A one-dimensional mixture of two Bose gases and two Fermi gases with contact repulsion

Spinless particles fill an infinite line, with ħ = 1, total density 1 and pair potentials λc δ(x − x′). We bound the ground-state energy per particle, E, at λ = 0.02, 0.2, 0.5 and 10.

Species | Density | Mass | c with A | c with B | c with C | c with D
A (boson) | 0.1 | 1 | 4 | 1 | 0 | 1
B (boson) | 0.3 | 0.5 | 1 | 6 | 5 | 3
C (fermion) | 0.5 | 5 | 0 | 5 | – | 5
D (fermion) | 0.1 | 1 | 1 | 3 | 5 | –

Bounds on E and e(γ) are rounded outwards (lower ones down, upper ones up). Gaps come from the printed numbers.

A Lieb–Liniger gas of density n, inverse mass μ and coupling g has the energy density μn³e(γ)/2, with γ = g/(μn). Here e rises from γ at weak coupling to π²/3, and is enclosed from its integral equation, at the unrounded γ. The lowest state of any symmetry is bosonic, so this is a lower bound for any set of species that share μ and g. Split H into such pieces, where the μ's of those that hold a species add to at most its 1/mass, and the g's of those that hold a pair to at most its λc. The pieces' energies add to a lower bound. Like fermions never meet, so their coupling counts as ∞.

λ | Piece | n | μ | g | γ | e(γ) ≥ | Energy
0.02 | BCD | 0.9 | 0.022 | 0.06 | 3.03 | 1.3599 | 0.01091
0.02 | AB | 0.4 | 0.68 | 0.02 | 0.0735 | 0.065417 | 0.00142
0.02 | AD | 0.2 | 0.04 | 0.02 | 2.50 | 1.2117 | 0.00019
0.02 | BC | 0.8 | 0.012 | 0.04 | 4.17 | 1.6180 | 0.00497
0.02 | CD | 0.6 | 0.0048 | 0.04 | 13.9 | 2.5264 | 0.00131
0.02 | A | 0.1 | 0.28 | 0.04 | 1.43 | 0.83279 | 0.00012
0.02 | C | 0.5 | 0.1612 | ∞ | ∞ | 3.2898 | 0.03314
0.02 | D | 0.1 | 0.9332 | ∞ | ∞ | 3.2898 | 0.00154
So E ≥ 0.0536.
0.2 | BCD | 0.9 | 0.13 | 0.6 | 5.13 | 1.789 | 0.0848
0.2 | AB | 0.4 | 0.81 | 0.2 | 0.617 | 0.4358 | 0.0113
0.2 | AD | 0.2 | 0.189 | 0.2 | 5.29 | 1.815 | 0.0014
0.2 | BC | 0.8 | 0.059 | 0.35 | 7.42 | 2.087 | 0.0315
0.2 | CD | 0.6 | 0.0061 | 0.4 | 109 | 3.172 | 0.0021
0.2 | A | 0.1 | 0.001 | 0.4 | 4000 | 3.286 | 2×10⁻⁶
0.2 | B | 0.3 | 1.001 | 0.05 | 0.167 | 0.1394 | 0.0019
0.2 | C | 0.5 | 0.0049 | ∞ | ∞ | 3.289 | 0.0010
0.2 | D | 0.1 | 0.6749 | ∞ | ∞ | 3.289 | 0.0011
So E ≥ 0.135. Unused coupling: BC 0.05.
0.5 | BCD | 0.9 | 0.198 | 1.5 | 8.42 | 2.184 | 0.1576
0.5 | AB | 0.4 | 0.66 | 0.5 | 1.89 | 1.012 | 0.0214
0.5 | AD | 0.2 | 0.339 | 0.5 | 7.37 | 2.083 | 0.0028
0.5 | BC | 0.8 | 0.002 | 0.024 | 15.0 | 2.571 | 0.0013
0.5 | A | 0.1 | 0.001 | 1 | 10000 | 3.288 | 2×10⁻⁶
0.5 | B | 0.3 | 1.14 | 0.976 | 2.85 | 1.312 | 0.0202
0.5 | D | 0.1 | 0.463 | ∞ | ∞ | 3.289 | 0.0008
So E ≥ 0.204. Unused coupling: BC 0.976, CD 1.
10 | ABD | 0.5 | 0.8 | 8.5 | 21.3 | 2.752 | 0.1376
10 | BCD | 0.9 | 0.2 | 21.5 | 119 | 3.182 | 0.2320
10 | AB | 0.4 | 0.2 | 1.46 | 18.3 | 2.678 | 0.0171
10 | B | 0.3 | 0.8 | 28.54 | 119 | 3.181 | 0.0344
So E ≥ 0.421. Unused coupling: AA 30.04, AB 0.04, AD 1.5, BC 28.5, CD 28.5.

From above, a group of species shares one Lieb–Liniger wavefunction, with μ averaged over its particles and g over its pairs. Groups that overlap are independent, and add the mean field λc n n′ for each two of their species. Separate domains divide the line; n is then the density inside one, and its energy is weighted by its share.

λ | Group | Domain (share) | n | μ | g | γ | e(γ) ≤ | Energy
0.02 | A | 1 (1) | 0.1 | 1 | 0.08 | 0.800 | 0.5372 | 0.00027
0.02 | B | 1 (1) | 0.3 | 2 | 0.12 | 0.200 | 0.1647 | 0.00445
0.02 | C | 1 (1) | 0.5 | 0.2 | ∞ | ∞ | 3.290 | 0.04113
0.02 | D | 1 (1) | 0.1 | 1 | ∞ | ∞ | 3.290 | 0.00165
Mean field adds 0.02260, so E ≤ 0.0701.
0.2 | A | 1 (0.59) | 10/59 | 1 | 0.8 | 4.72 | 1.722 | 0.0025
0.2 | C | 1 (0.59) | 50/59 | 0.2 | ∞ | ∞ | 3.290 | 0.1181
0.2 | B | 2 (0.41) | 30/41 | 2 | 1.2 | 0.820 | 0.5478 | 0.0880
0.2 | D | 2 (0.41) | 10/41 | 1 | ∞ | ∞ | 3.290 | 0.0098
Mean field adds 0.0439, so E ≤ 0.263.
0.5 | A | 1 (0.52) | 5/26 | 1 | 2 | 10.4 | 2.339 | 0.0043
0.5 | C | 1 (0.52) | 25/26 | 0.2 | ∞ | ∞ | 3.290 | 0.1521
0.5 | B | 2 (0.48) | 0.625 | 2 | 3 | 2.40 | 1.182 | 0.1385
0.5 | D | 2 (0.48) | 5/24 | 1 | ∞ | ∞ | 3.290 | 0.0071
Mean field adds 0.0938, so E ≤ 0.396.
10 | A | 1 (0.39) | 10/39 | 1 | 40 | 156 | 3.208 | 0.0105
10 | C | 1 (0.39) | 50/39 | 0.2 | ∞ | ∞ | 3.290 | 0.2704
10 | B | 2 (0.48) | 0.625 | 2 | 60 | 48.0 | 3.033 | 0.3554
10 | D | 3 (0.13) | 10/13 | 1 | ∞ | ∞ | 3.290 | 0.0973
So E ≤ 0.734.

Method | λ = 0.02 | λ = 0.2 | λ = 0.5 | λ = 10
E ≥, pieces of one species (0.03 s per λ) | 0.0474 | 0.072 | 0.091 | 0.129
E ≥, pieces of up to two species (0.08 s) | 0.0514 | 0.116 | 0.177 | 0.337
E ≥, pieces of up to three species (0.1 s) | 0.0536 | 0.135 | 0.204 | 0.421
E ≥, pieces of up to four species (0.1 s) | 0.0536 | 0.135 | 0.204 | 0.421
E ≤, all independent | 0.0701 | 0.299 | 0.657 | 11.430
E ≤, one group | 1.4805 | 1.481 | 1.481 | 1.481
E ≤, all apart | 0.1922 | 0.414 | 0.584 | 1.034
E ≤, best grouping | 0.0701 | 0.263 | 0.396 | 0.734
best gap/upper bound | 24% | 49% | 48% | 43%